The spatial extent of triplet chlorocarbene from energy bounds alone

Chlorocarbene, HCCl, lies in the yz plane, with z pointing from C to Cl and H on the +y side. It has C–H = 1.10 Å, C–Cl = 1.67 Å and ∠HCCl = 127°. Ĥ is the Coulomb Hamiltonian of 10 electrons (14 more are frozen) in 8 orbitals: 7a′² 8a′² 2a″² 9a′² 10a′¹ 3a″¹ of Hartree–Fock (ROHF) in cc-pVDZ, and the 2 virtual combinations closest to the STO-3G space. Its rounded integrals define a finite-basis problem, not the continuum one. Energies are in mEh, with totals counted from E(ROHF) = −497.845 Eh. The spin-averaged Fock levels are 7a′ −818 (46% on C), 8a′ −608 (51% on Cl), 2a″ −506 (94% on Cl), 9a′ −498 (93% on Cl), 10a′ −178 (89% on C), 3a″ −113 (94% on C), 11a′ 394 (55% on C) and 12a′ 630 (49% on C). Percentages are uncertified weights of orbitals on atoms and, below, of vectors in excitations i → a of the ROHF determinant (only the largest are listed).

ψ is the lowest of 768 ³A″ states (in Cs), and A is the spatial extent, Σr² over the 10 active electrons, about the centre of nuclear charge (in a₀²). Operators are projected on these states. Enclose ⟨A⟩ in ψ from the concavity of the lowest energy of Ĥ + λA, using a sharp floor under the second level and these trial states, found anew at each λ in fixed orbitals: Ritz vectors in the Hartree–Fock determinant's Krylov spaces. Bounds are rounded outwards. Widths are taken from the printed bounds; other table entries, intermediate steps and diagnostics use unrounded values.

As exceptions, the worked example's bounds on ⟨A⟩, its δ, each λ* and ratios quoted in the text come from the printed numbers. The Ritz bound U is rounded up, and Temple's L down.

Shell by shell, ROHF gives 2×9.242 (7a′) + 2×7.537 (8a′) + 2×4.959 (2a″) + 2×5.311 (9a′) + 9.632 (10a′) + 8.627 (3a″) ≈ 72.36. A's spectrum lies between A₋ = 53.3 and A₊ = 99.2. With ψ as a trial state, the lowest ³A″ level of Ĥ + λ(A − 72.4) obeys E₀(λ) ≤ E₀(0) + λ(⟨A⟩ − 72.4). So ⟨A⟩ is enclosed by a Ritz bound U ≥ E₀(0) and Temple's L = E − σ²/(β − E) ≤ E₀(±λ), where E and σ are a trial state's mean energy and spread. β is the second level (at λ = 0, 84% 9a′ → 10a′) rounded down, and is proved by an untimed Cholesky factorization after lifting the lowest state. λ is in mEh per a₀².

Krylov 6 (6 functions) has U = −38.231. At λ = 5, L = −39.1183 − 11.710²/(254 + 39.1183) ≈ −39.587, so ⟨A⟩ ≥ 72.4 + (−39.587 + 38.231)/5 ≈ 72.12. At λ = −5, L = −40.1187 − 14.647²/(224 + 40.1187) ≈ −40.931, so ⟨A⟩ ≤ 72.4 + (−38.231 + 40.931)/5 ≈ 72.94.
λ | E | σ | β | L | ⟨A⟩
−20 | −62.427 | 23.1 | 146 | −64.981 | ≤ 73.74
−10 | −44.777 | 16.7 | 202 | −45.912 | ≤ 73.17
−5 | −40.119 | 14.6 | 224 | −40.931 | ≤ 72.94
−2 | −38.654 | 13.6 | 235 | −39.333 | ≤ 72.96
−1 | −38.387 | 13.3 | 238 | −39.029 | ≤ 73.20
0 | −38.231 | 13.0 | 242 | −38.836 | –
1 | −38.187 | 12.7 | 244 | −38.761 | ≥ 71.87
2 | −38.253 | 12.4 | 247 | −38.797 | ≥ 72.11
5 | −39.118 | 11.7 | 254 | −39.587 | ≥ 72.12
10 | −42.785 | 11.0 | 260 | −43.184 | ≥ 71.90
20 | −58.482 | 12.2 | 247 | −58.971 | ≥ 71.36

Summed over excited states, the uncertified curvature −E₀″(0) is χ = 2×3.47²/694 (59% 8a′ → 11a′) + 2×2.00²/967 (29% 8a′ 9a′ → 10a′ 11a′) + 2×1.75²/990 (25% 8a′² → 10a′ 11a′) + 2×1.62²/1029 (33% 7a′ → 12a′) + … ≈ 0.112. If the uncertainty δ = U − L(0) = 0.605 and χ stayed constant, ±λ would give a width of 2δ/λ + χλ, which is least, 0.74, at λ* = √(1.210/0.112) ≈ 3.3. Of the actual 0.82, rounding aside, about 69% comes from curvature, 25% from the errors of L and the rest from the error of U. Upper bounds E cannot replace L: doing so at λ = ±0.05 would claim [72.4974, 72.5030], and miss the true 72.5078.

For each trial space, trying round λ in a range set by λ*, the excitation gap and A's spread, and with the width in units of 0.150, the distance from ROHF's 72.358 to the uncertified true 72.508:
trial | dimension | ms each | δ | λ* | best λ tried | lower | upper | width
ROHF | 1 | <0.1 | 240 | 65 | ±20 | 56 | A₊ | 290
Krylov 2 | 2 | 1 | 21 | 19 | 20, −10 | 69.8 | 76.3 | 43
Krylov 4 | 4 | 2 | 2.9 | 7.2 | ±5 | 71.7 | 73.6 | 13
Krylov 6 | 6 | 3 | 0.60 | 3.3 | ±5 | 72.12 | 72.94 | 5.5
Krylov 8 | 8 | 3 | 0.15 | 1.6 | ±2 | 72.32 | 72.71 | 2.6
Krylov 12 | 12 | 5 | 0.0069 | 0.35 | ±0.5 | 72.466 | 72.551 | 0.57
Krylov 16 | 16 | 6 | 0.00019 | 0.058 | ±0.05 | 72.501 | 72.515 | 0.093

From Krylov 6 to Krylov 16, δ shrinks 3200-fold and the width 59-fold. The ROHF value, 72.3576, is first excluded by Krylov 12, and Krylov 16 proves that correlation in this space raises ⟨A⟩ by 0.143 to 0.158 a₀². Of the uncertified shift, 0.150, changes of occupation (chiefly 7a′ −0.017, 8a′ −0.023, 9a′ −0.007, 11a′ +0.024 and 12a′ +0.020) supply 0.061. The other 0.089 is off-diagonal, A_pq times the density matrix, with its largest terms from 7a′–12a′ (2×2.43×0.00962 ≈ 0.047), 7a′–11a′ (2×2.58×(−0.00808) ≈ −0.042) and 8a′–11a′ (2×1.60×0.00852 ≈ 0.027).

Varying C–Cl, with new orbitals but λ kept near its best value above, Krylov 16 gives:
C–Cl | ROHF value | β − U | δ | λ | lower | upper
1.50 Å | 66.88 | 306 | 9.2×10⁻⁵ | ±0.05 | 66.9867 | 66.9951
1.67 Å | 72.36 | 280 | 0.00019 | ±0.05 | 72.501 | 72.515
2.00 Å | 84.4 | 193 | 0.0030 | ±0.2 | 84.711 | 84.777
2.30 Å | 97.08 | 121 | 0.031 | ±0.2 | 97.75 | 98.11

So ⟨A⟩ rises at each step from 1.50 Å to 2.30 Å.